A one-dimensional complex A₂B₂C with contact forces

The real line holds two bosons A of mass 9 and charge −1, two bosons B of mass 1 and charge 1 and one particle C of mass 3 and charge 1. H = Σpᵢ²/2mᵢ + Σgᵢⱼδ(xᵢ − xⱼ) over ten pairs (ħ = 1), with the charges' products g(AA) = 1, g(AB) = −1, g(AC) = −1, g(BB) = 1 and g(BC) = 1. Is A₂B₂C stable, and where is the bottom E of its spectrum?

Decimal bounds are rounded outwards (lower ones down, upper ones up). Percentages come from the printed bounds.

A pair of reduced mass μ has the cusp exp(−κ|x|), with κ = −μg: κ(AA) = −1 × 9/2 = −9/2, κ(AB) = 1 × 9/10 = 9/10, κ(AC) = 1 × 9/4 = 9/4, κ(BB) = −1 × 1/2 = −1/2 and κ(BC) = −1 × 3/4 = −3/4. So AB is bound at −½ × 9/10 × 1 = −9/20 and AC is bound at −½ × 9/4 × 1 = −9/8.

Hall–Post: the internal kinetic energy is the sum of the pairs' relative ones with weights (mᵢ + mⱼ)/23, and each weight divides that pair's energy. Dropping the AA, BB and BC repulsion leaves E ≥ −4 × (9/20)/(10/23) − 2 × (9/8)/(12/23) = −3381/400 = −8.4525.

Barta: E is at least the least Hψ/ψ of any positive ψ. The product ψ of the ten cusps cancels every δ, and decays in each gap at the rate a = Σκ of the pairs spanning it. With vᵢ = −∂ᵢ ln ψ/mᵢ, the 16 orderings up to reflection have
ordering | a | v | Hψ/ψ = −Σ½mv²
AABBC | −9/20, 81/10, 101/20, 3 | 1/20, −19/20, 61/20, 41/20, 1 | −493/40
AABCB | −9/20, 81/10, 101/20, 11/20 | 1/20, −19/20, 61/20, 3/2, 11/20 | −49/4
AACBB | −9/20, 81/10, 21/10, 11/20 | 1/20, −19/20, 2, 31/20, 11/20 | −457/40
ABABC | −9/20, −17/10, 101/20, 3 | 1/20, 5/4, −3/4, 41/20, 1 | −277/40
ABACB | −9/20, −17/10, 101/20, 11/20 | 1/20, 5/4, −3/4, 3/2, 11/20 | −137/20
ABBAC | −9/20, −17/10, −39/20, 3 | 1/20, 5/4, 1/4, −11/20, 1 | −737/200
ABBCA | −9/20, −17/10, −39/20, −9/20 | 1/20, 5/4, 1/4, −1/2, −1/20 | −121/100
ABCAB | −9/20, −17/10, −17/10, 11/20 | 1/20, 5/4, 0, −1/4, 11/20 | −49/40
ABCBA | −9/20, −17/10, −17/10, −9/20 | 1/20, 5/4, 0, −5/4, −1/20 | −317/200
ACABB | −9/20, −39/20, 21/10, 11/20 | 1/20, 1/2, −9/20, 31/20, 11/20 | −53/20
ACBAB | −9/20, −39/20, −17/10, 11/20 | 1/20, 1/2, −1/4, −1/4, 11/20 | −17/20
BAABC | 11/20, −17/10, 101/20, 3 | −11/20, 1/4, −3/4, 41/20, 1 | −1313/200
BAACB | 11/20, −17/10, 101/20, 11/20 | −11/20, 1/4, −3/4, 3/2, 11/20 | −649/100
BABAC | 11/20, −17/10, −39/20, 3 | −11/20, 1/4, 1/4, −11/20, 1 | −133/40
BACAB | 11/20, −17/10, −17/10, 11/20 | −11/20, 1/4, 0, −1/4, 11/20 | −173/200
BBAAC | 11/20, 21/10, −39/20, 3 | −11/20, −31/20, 9/20, −11/20, 1 | −41/8
The least value, in AABBC, proves E ≥ −493/40 = −12.3250. The rate between AC and AB₂ is −39/20, so ψ is not normalizable and is no trial state.

The v need not be a gradient. Squaring ∂ᵢ + mᵢvᵢ proves E ≥ −max Σ½mv² whenever the separation speeds of two neighbours, before and after their exchange, add up to at least −2g: −2 for AA, 2 for AB, 2 for AC, −2 for BB and −2 for BC. The optimum rounds to this, with v reversed and negated in mirror images.
ordering | v | Σ½mv²
AABBC | 0, −0.35, 2.05, 1.05, −0.01 | 3.2039
AABCB | 0, −0.4, 2.06, 0.49, −0.01 | 3.202
AACBB | 0, −0.46, 1.15, 0.72, 0 | 3.19515
ABABC | −0.49, 0.46, 0.06, 1.79, 0.53 | 3.22585
ABACB | −0.49, 0.47, 0.01, 1.14, 0.4 | 3.22075
ABBAC | −0.52, 0.84, −0.16, 0.11, 1.02 | 3.19745
ABBCA | −0.44, 1.14, 0.14, −0.59, 0.5 | 3.17795
ABCAB | −0.54, 0.83, −0.39, 0.48, 0.79 | 3.23365
ABCBA | −0.42, 1.27, 0, −1.27, 0.42 | 3.2005
ACABB | −0.58, −0.01, 0.38, 1.41, 0.41 | 3.24185
ACBAB | −0.6, 0.28, −0.5, 0.47, 0.89 | 3.2527
BAABC | −0.95, 0.1, −0.38, 1.81, 0.52 | 3.1897
BAACB | −0.94, 0.1, −0.42, 1.11, 0.4 | 3.20875
BABAC | −1, −0.36, 0.25, 0.06, 1.18 | 3.21925
BACAB | −1.1, −0.47, 0, 0.47, 1.1 | 3.1981
BBAAC | −0.23, −1.23, 0.16, −0.36, 1.07 | 3.19865
In BAACB, for instance, BA has 1.04 + 0.96 = 2 with ABACB, AA has 2 × (−0.52) = −1.04, AC has 1.53 + 0.47 = 2 with BACAB and CB has −0.71 − 1.29 = −2 with BAABC. Hence E ≥ −3.2527.

For an upper bound, let the rate in a gap depend freely on the two groups that it separates: a = 2.8 for A–AB₂C, 0.74 for B–A₂BC, 2.7 for C–A₂B₂, 6.7 for A₂–B₂C, 1.9 for AB–ABC, 1.6 for AC–AB₂, 2.1 for B₂–A₂C and 4.4 for BC–A₂B.
ordering | probability, rounded to sum to 1 | v | Σ½mv² | contacts Σga
AABBC | 0.0030 | −14/45, −13/30, 2.3, 1.7, 0.9 | 6.586 | 2.8 − 6.7 + 4.4 + 2.7 = 3.2
AABCB | 0.0108 | −14/45, −13/30, 2.3, 1.22, 0.74 | 6.432 | 2.8 − 6.7 + 4.4 + 0.74 = 1.24
AACBB | 0.0227 | −14/45, −13/30, 23/15, 1.36, 0.74 | 6.006 | 2.8 − 6.7 + 2.1 + 0.74 = −1.06
ABABC | 0.0104 | −14/45, 0.9, −5/18, 1.7, 0.9 | 3.848 | −2.8 − 1.9 − 4.4 + 2.7 = −6.4
ABACB | 0.0382 | −14/45, 0.9, −5/18, 1.22, 0.74 | 3.694 | −2.8 − 1.9 − 4.4 + 0.74 = −8.36
ABBAC | 0.0288 | −14/45, 0.9, 0.3, −11/90, 0.9 | 2.168 | −2.8 + 1.9 − 1.6 − 2.7 = −5.2
ABBCA | 0.0277 | −14/45, 0.9, 0.3, −0.4, 14/45 | 1.561 | −2.8 + 1.9 + 1.6 − 2.8 = −2.1
ABCAB | 0.0884 | −14/45, 0.9, 0, 29/225, 0.74 | 1.189 | −2.8 + 1.9 − 1.9 − 0.74 = −3.54
ABCBA | 0.0117 | −14/45, 0.9, 0, −0.9, 14/45 | 1.681 | −2.8 + 1.9 + 1.9 − 2.8 = −1.8
ACABB | 0.0949 | −14/45, 0.4, −1/18, 1.36, 0.74 | 1.888 | −2.8 − 1.6 − 2.1 + 0.74 = −5.76
ACBAB | 0.1049 | −14/45, 0.4, −0.3, 29/225, 0.74 | 1.069 | −2.8 + 1.6 − 1.9 − 0.74 = −3.84
BAABC | 0.0396 | −0.74, −29/225, −5/18, 1.7, 0.9 | 3.356 | −0.74 + 1.9 − 4.4 + 2.7 = −0.54
BAACB | 0.1444 | −0.74, −29/225, −5/18, 1.22, 0.74 | 3.202 | −0.74 + 1.9 − 4.4 + 0.74 = −2.5
BABAC | 0.1088 | −0.74, −29/225, 0.3, −11/90, 0.9 | 1.676 | −0.74 − 1.9 − 1.6 − 2.7 = −6.94
BACAB | 0.1672 | −0.74, −29/225, 0, 29/225, 0.74 | 0.6971 | −0.74 − 1.9 − 1.9 − 0.74 = −5.28
BBAAC | 0.0985 | −0.74, −1.36, 1/18, −11/90, 0.9 | 2.495 | 0.74 − 2.1 + 1.6 − 2.7 = −2.46
The unrounded entries give E ≤ −2.0732, and sums of 3, 8 and 24 such functions, with identical particles told apart and then symmetrized, give −2.2115, −2.2668 and −2.3222 (2.8 s).

Against E ≤ −2.3222, relative gaps are 264% for Hall–Post, 431% for Barta and 38% for the unrounded v, whose bound is −3.2095 (40 ms). Dropping the AA repulsion lowers that to −3.609. Dropping the BB repulsion lowers that to −3.523. Dropping the BC repulsion lowers that to −4.422.

The same bound on the fragments gives thresholds of at least −2.9694 for B + A₂BC, at least −2.4562 for B₂ + A₂C, at least −1.8767 for C + A₂B₂, at least −1.7714 for AC + AB₂, at least −1.6656 for AB + ABC, at least −1.2737 for A + AB₂C, at least −1.2023 for BC + A₂B and 0 for A₂ + B₂C. The upper bound is not below the value for B + A₂BC, so stability is left open.